The Neumann gap of a polyomino of 16 squares

· · · A B · ·
· · · C D · ·
· · E F G H I
J K L M N · ·
O P · · · · ·

With ∂ψ/∂n = 0 on the boundary of these 16 unit squares, the continuum −∇² has λ₁ = 0. Bound λ₂. How good are the upper bounds from its area and moments?

Bounds are rounded outwards (lower ones down, upper ones up). Widths and ratios come from the printed bounds.

Let m be the mean of ψ on a square. Over adjacent pairs, Σ(m − m′)² ≤ ∫|∇ψ|², and the variance within the squares is at most ∫|∇ψ|²/π². Adding the variances between and within them gives 1/λ₂ ≤ 1/a + 1/π², where a is the gap of the squares' graph Laplacian.

Dropping BD, DG, LM, MN and OP leaves a tree. Join every pair of squares by its path. By Cauchy–Schwarz, 16/a is at most the largest total length of the paths through one link.

link | smaller side | sizes | each side's summed distances to it | total length
EF | EJKLOP | 6, 10 | 13, 17 | 6×10 + 10×13 + 6×17 = 292
EL | JKLOP | 5, 11 | 8, 27 | 5×11 + 11×8 + 5×27 = 278
KL | JKOP | 4, 12 | 4, 38 | 4×12 + 12×4 + 4×38 = 248
CF | ABCD | 4, 12 | 4, 28 | 4×12 + 12×4 + 4×28 = 208
FG | GHIN | 4, 12 | 4, 28 | 4×12 + 12×4 + 4×28 = 208
JK | JO | 2, 14 | 1, 51 | 2×14 + 14×1 + 2×51 = 144
AC | AB | 2, 14 | 1, 41 | 2×14 + 14×1 + 2×41 = 124
GH | HI | 2, 14 | 1, 41 | 2×14 + 14×1 + 2×41 = 124
JO | O | 1, 15 | 0, 65 | 15 + 65 = 80
AB | B | 1, 15 | 0, 55 | 15 + 55 = 70
HI | I | 1, 15 | 0, 55 | 15 + 55 = 70
KP | P | 1, 15 | 0, 53 | 15 + 53 = 68
CD | D | 1, 15 | 0, 43 | 15 + 43 = 58
GN | N | 1, 15 | 0, 43 | 15 + 43 = 58
FM | M | 1, 15 | 0, 35 | 15 + 35 = 50

So a ≥ 4/73 and λ₂ ≥ 0.0544. The full Laplacian has the diagonal (2, 2, 3, 3, 2, 4, 4, 2, 1, 2, 3, 3, 3, 2, 2, 2). With 0.139 taken off it, the pivots are 1.86, 1.32, 2.11, 1.17, 1.86, 2.47, 2.00, 1.36, 0.126, 1.86, 2.32, 1.57, 0.117, −63.7, 1.18, 0.00083. Only N's is negative, so a > 0.139 and λ₂ ≥ 0.137. From above, try a bilinear ψ with these corner values:

  ·   ·   · −11 −11 −11   ·   ·
  ·   ·   · −10 −10 −11   ·   ·
  ·   ·   2  −3  −8 −10 −13 −15
 22  19   8   1  −5  −9 −14 −15
 22  20  14   2  −4  −6   ·   ·
 22  21  20   ·   ·   ·   ·   ·

Summed from A to P, ∫|∇ψ|² = (6 + 4 + 184 + 28 + 370 + 256 + 82 + 100 + 16 + 40 + 532 + 640 + 222 + 82 + 16 + 172)/6 = 1375/3, ∫ψ² = (3972 + 4162 + 2248 + 3436 + 328 + 634 + 2344 + 4810 + 7318 + 15520 + 8632 + 1720 + 192 + 1336 + 16264 + 12736)/36 = 21413/9 and ∫ψ = 1/2. Without its mean, ψ gives λ₂ ≤ 0.193. On triangles of diameter h, Crouzeix–Raviart elements with Liu's correction, and conforming linear ones, give these lower and upper bounds:

h | edges | lower | upper | width/upper | time
1 | 108 | 0.153 | 0.195 | 22% | 8 ms
1/2 | 408 | 0.163 | 0.180 | 9.4% | 20 ms
1/4 | 1584 | 0.1680 | 0.1743 | 3.6% | 40 ms
1/8 | 6240 | 0.1698 | 0.1723 | 1.5% | 0.3 s (also bounding λ₃ to λ₆)

From the picture's lower left corner, the centroid is (53/16, 37/16), the variances of x and y are 2197/768 and 1141/768, and their covariance is 279/256. So 2x + y, less its mean, gives λ₂ ≤ 0.290, which is 1.7 times the table's 0.1723. The disc of equal area (Szegő–Weinberger) gives 1.8412²π/16 ≤ 0.666, or 3.9 times.